Temple and Schur bounds for Ni₃Cu₂ as a triangular bipyramid

Sites 1, 2, 3 are Ni²⁺ (s = 1); sites 4, 5 are Cu²⁺ (s = 1/2). H = Σ J Sᵢ·Sⱼ over 9 bonds (model values, cm⁻¹):
J = 44 on 2–4, 3–5
J = 40 on 1–4, 1–5, 2–5, 3–4
J = 10 on 1–2
J = 8 on 1–3, 2–3
Bound E(S), the lowest energy of total spin S, and find the ground state's spin.

Bounds are rounded outwards (lower ones down, upper ones up), and the squared elements w and the terms of Schur's sum are rounded up. Errors and differences come from the printed numbers.

With S(…) summing spins, H is H₀ = 10 S₁·S₂ + 8 S(1,2)·S₃ + 40 S(1,2,3)·S(4,5) plus V = 4 S₂·S₄ + 4 S₃·S₅. If S(1,2), S(1,2,3) and S(4,5) have spins a, b and c, H₀ has Kambe's levels ε = a(a+1) − 16 b(b+1) − 20 c(c+1) + 20 S(S+1) − 28. Piece by piece,
  4 S₂·S₄ ≥ −4×(1/2)×(1 + 1) = −4
  4 S₃·S₅ ≥ −4×(1/2)×(1 + 1) = −4
So V ≥ −4 − 4 = −8.

By Weyl, a sector's nth level is at least its nth ε − 8; ρ is this bound for n = 2. Its first Kambe state has ⟨H⟩ = η ≥ E, where each bond of V adds J × projection factors × the dot product of the groups it joins. V's squared elements w to other states follow from 6j symbols, and only nonzero ones are listed. Temple gives E ≥ η − Σw/(ρ − η) if η < ρ. The Schur complement gives E ≥ L if L < ρ and Σ w/(ε − 8 − L) ≤ η − L.

S = 2, 8 multiplets: (a, b, c) = (2, 3, 1) at ε = −134, (1, 2, 1) at −42, (2, 2, 1) at −38, (1, 2, 0) at −2, …
  η = −134 + 4×(1/3)×(1/2)×(−4) + 4×(1/3)×(1/2)×(−4) = −418/3, between −139.33334 and −139.33333, and ρ = −50.
  To (1, 2, 1) at −42: w = 4²×7/60 < 1.8667
  To (2, 2, 1) at −38: w = (4 − 2×4)²×7/180 < 0.62223
  To (1, 2, 0) at −2: w = 4²×7/40 = 2.8
  To (2, 2, 0) at 2: w = (4 + 2×4)²×7/120 = 8.4
  Temple: E ≥ −139.33334 − 13.68893/89.33333 ≥ −139.487.
  Schur: L = −139.4455 works, as 1.8667/89.4455 + 0.62223/93.4455 + 2.8/129.4455 + 8.4/133.4455 ≤ 0.02087 + 0.00666 + 0.02164 + 0.06295 = 0.11212 ≤ 0.11216.

S = 1, 9 multiplets: (a, b, c) = (1, 2, 1) at ε = −122, (2, 2, 1) at −118, (0, 1, 1) at −60, (1, 1, 1) at −58, …
  η = −122 + 4×(1/4)×(1/2)×(−3) + 4×(1/2)×(1/2)×(−3) = −126.5, and ρ = −126.
  To (2, 2, 1) at −118: w = 4²×3/64 = 0.75
  To (0, 1, 1) at −60: w = 4²×5/36 < 2.223
  To (1, 1, 1) at −58: w = (4 − 2×4)²×5/192 < 0.4167
  To (2, 1, 1) at −54: w = 4²×1/576 < 0.02778
  To (0, 1, 0) at −20: w = 4²×5/18 < 4.445
  To (1, 1, 0) at −18: w = (4 + 2×4)²×5/96 = 7.5
  To (2, 1, 0) at −14: w = 4²×1/288 < 0.05556
  Temple: E ≥ −126.5 − 15.41804/0.5 ≥ −157.337, worse than Weyl's −130.
  Schur: L = −127.26 works, as 0.75/1.26 + 2.223/59.26 + 0.4167/61.26 + 0.02778/65.26 + 4.445/99.26 + 7.5/101.26 + 0.05556/105.26 ≤ 0.5953 + 0.0376 + 0.0069 + 0.0005 + 0.0448 + 0.0741 + 0.0006 = 0.7598 ≤ 0.76.

Diagonalization certifies −139.439989 ≤ E(2) ≤ −139.439988. Errors from that upper end, relative to η − E ≈ −139.33333 + 139.439988 = 0.106658, with Schur and Ritz keeping the lowest Kambe states exactly:
  Weyl: ≥ −142 (2400%)
  Temple: ≥ −139.487 (44%)
  1 state: ≥ −139.4455 (5.2%), ≤ −139.33333 (100%)
  2 states: ≥ −139.4451 (4.8%), ≤ −139.352 (82%)
  3 states: ≥ −139.4449 (4.6%), ≤ −139.359 (76%)
  5 states: ≥ −139.439992 (<0.01%), ≤ −139.439937 (0.048%)

For other spins Weyl gives E(0) ≥ −108 from (0, 1, 1), E(3) ≥ −22 from (2, 3, 1), E(4) ≥ 138 from (2, 3, 1). So S = 2 is lowest, by between −127.26 + 139.439988 = 12.179988 and −126.5 + 139.439989 = 12.939989 cm⁻¹.